Rydberg blockade on a 23-site patch of the kagome lattice, at detuning Δ = 2

23 atoms sit on a triangular grid of spacing 1 (dots are empty):
 .   .   1   .   .   .   .
   .   .   2   .   .   .
 .   .   .   3   4   5   .
   .   6   .   7   .   8
 9  10  11  12  13  14  15
  16   .  17   .  18   .
 .  19  20  21   .   .   .
   .   .   .  22   .   .
 .   .   .   .  23   .   .
A radius of 1.3 blockades 32 pairs. No such pair may be doubly excited. In units of half the Rabi frequency, H = −Σ σˣᵢ − Δk on the allowed configurations, where k counts excited atoms and Δ = 2. Bound the lowest energy E₀.

Bounds, including those on Hψ/ψ, ⟨k⟩ and the cliques' levels, are rounded outwards (lower ones down, upper ones up). Widths come from the printed bounds.

Keeping the blockade only inside the cliques {1,2}, {3,4,7}, {5}, {6,10,11}, {8,15}, {9,16}, {12}, {13,14,18}, {17,20,21}, {19}, {22,23} enlarges the space, which can only lower the energy. Each clique is then a superatom whose drive grows as √size, with lowest level −(2 + √(4 + 4×3))/2 = −3, −(2 + √(4 + 4×2))/2 > −2.733 and −(2 + √(4 + 4×1))/2 > −2.415, so E₀ ≥ −4×3 − 4×2.733 − 3×2.415 = −30.177.

Off-diagonal elements are ≤ 0, so E₀ ≥ min Hψ/ψ for any ψ > 0 (Barta). The N(k) configurations with k excitations leave at most F(k) atoms free to be excited. Take ψ = 1.3ᵏ. Then Hψ/ψ (last column) is lowest for an excited set that leaves the most free:
k | N | such a set | its free atoms | F | −k/1.3 − 2k − 1.3F ≥
0 | 1 | {} | {1…23} | 23 | −29.9
1 | 23 | {1} | {3…23} | 21 | −30.07
2 | 221 | {1,23} | {3…21} | 19 | −30.24
3 | 1159 | {1,3,5} | {6,9…23} | 16 | −29.11
4 | 3637 | {1,3,5,15} | {6,9…13,16…23} | 14 | −29.28
5 | 7047 | {1,3,5,15,18} | {6,9,10,11,12,16,17,19…23} | 12 | −29.45
6 | 8407 | {1,3,5,15,18,23} | {6,9,10,11,12,16,17,19,20,21} | 10 | −29.62
7 | 5981 | {1,3,5,6,9,15,18} | {12,17,19…23} | 7 | −28.49
8 | 2375 | {1,3,5,6,9,12,15,18} | {19…23} | 5 | −28.66
9 | 470 | {1,3,5,6,9,12,15,18,19} | {21,22,23} | 3 | −28.83
10 | 40 | {1,3,5,6,9,12,15,18,19,21} | {23} | 1 | −29
11 | 1 | {1,3,5,6,9,12,15,18,19,21,23} | {} | 0 | −30.47
So this ψ gives E₀ ≥ −30.47. From above, ψ = 2.3ᵏ weights the rows by N×5.29ᵏ, mostly k = 6 (3.9%), k = 7 (14.9%), k = 8 (31.2%), k = 9 (32.7%), k = 10 (14.7%) and k = 11 (1.9%). The unrounded weights give ⟨k⟩ ≥ 8.430, so E₀ ≤ −(2 + 2/2.3)⟨k⟩ ≤ −24.19.

Now let ψ be any function of k. Barta gives E₀ ≥ −28.87 if every ratio r(k) = ψ(k+1)/ψ(k) has F(k)r(k) ≤ 28.87 − 2k − k/r(k−1). Rounding each down:
  r(0) = 28.87/23 → 1.255
  r(1) = (28.87 − 2 − 1/1.255)/21 → 1.241
  r(2) = (28.87 − 4 − 2/1.241)/19 → 1.224
  r(3) = (28.87 − 6 − 3/1.224)/16 → 1.276
  r(4) = (28.87 − 8 − 4/1.276)/14 → 1.266
  r(5) = (28.87 − 10 − 5/1.266)/12 → 1.243
  r(6) = (28.87 − 12 − 6/1.243)/10 → 1.204
  r(7) = (28.87 − 14 − 7/1.204)/7 → 1.293
  r(8) = (28.87 − 16 − 8/1.293)/5 → 1.336
  r(9) = (28.87 − 18 − 9/1.336)/3 → 1.377
  r(10) = (28.87 − 20 − 10/1.377)/1 → 1.607
and finally 28.87 − 22 − 11/1.607 ≈ 0.025 ≥ 0. This is a tridiagonal eigenproblem with squared off-diagonals (k+1)F(k) = 23, 42, 57, 64, 70, 72, 70, 56, 45, 30, 11. Rayleigh's upper bound replaces F(k) by its mean (k+1)N(k+1)/N(k), giving 23, 2²×221/23 ≈ 38.4, 3²×1159/221 ≈ 47.2, 4²×3637/1159 ≈ 50.2, 5²×7047/3637 ≈ 48.4, 6²×8407/7047 ≈ 42.9, 7²×5981/8407 ≈ 34.9, 8²×2375/5981 ≈ 25.4, 9²×470/2375 ≈ 16.0, 10²×40/470 ≈ 8.51, 11²×1/40 ≈ 3.03.

Or each excited atom brings its own factor:
atoms | neighbours | factor | true occupation ≈
1, 23 | 1: {2} | 1.77 | 0.84
2, 22 | 2: {1,3} | 0.97 | 0.01
5, 19 | 5: {4,8} | 1.91 | 0.83
6, 18 | 6: {10,11} | 1.91 | 0.83
9, 15 | 9: {10,16} | 1.88 | 0.84
3, 21 | 3: {2,4,7} | 1.77 | 0.82
4, 20 | 4: {3,5,7} | 0.64 | 0.005
8, 16 | 8: {5,14,15} | 0.64 | 0.004
7, 17 | 7: {3,4,12,13} | 0.73 | 0.01
10, 14 | 10: {6,9,11,16} | 0.33 | 0.003
11, 13 | 11: {6,10,12,17} | 0.55 | 0.005
12 | 12: {7,11,13,17} | 1.8 | 0.81
Of the 29,362 configurations, none is worse than the first of these three:
  {1,3,5,9,11,13,15,19,21,23} excited, none free: −20 − 4/1.77 − 2/1.91 − 2/1.88 − 2/0.55 ≥ −28.008
  none excited, all free: −4×1.77 − 2×0.97 − 4×0.64 − 4×1.91 − 2×0.73 − 2×1.88 − 2×0.33 − 2×0.55 − 1.8 ≥ −28.000
  {1,3,5,6,9,13,15,17,19,22} excited, none free: −20 − 2/1.77 − 3/1.91 − 2/1.88 − 1/0.55 − 1/0.73 − 1/0.97 ≥ −27.984
So E₀ ≥ −28.008, against −30.47 with one factor.

Barta's and Rayleigh's bounds, each optimized separately, with parameters counted after symmetry and widths relative to the 4.6678 that driving provably gains below −22:
  ψ(k), from the two tridiagonal eigenvalues (11 parameters): [−28.8663, −24.4022], 95.6%
  a factor per excited atom (12 parameters, 0.3 s): [−27.9736, −26.6597], 28%
  × a function of k (22 parameters, 0.6 s): [−27.4201, −26.6609], 16%
  × a factor per free atom (31 parameters, 3 s): [−26.7417, −26.6672], 1.6%
  × pair factors at distance 2 in the blockade graph (45 parameters, 6 s): [−26.7202, −26.6673], 1.1%
  eigenvector (all 29,362 configurations): [−26.6679, −26.6678]

Elsewhere ψ(k) gives [−5.16, −4.82] at Δ = −4, [−15.43, −12.67] at Δ = 0 and [−220.56, −220.15] at Δ = 20. For large Δ the ends approach −11Δ − 11/Δ and −11Δ − 3.03/Δ.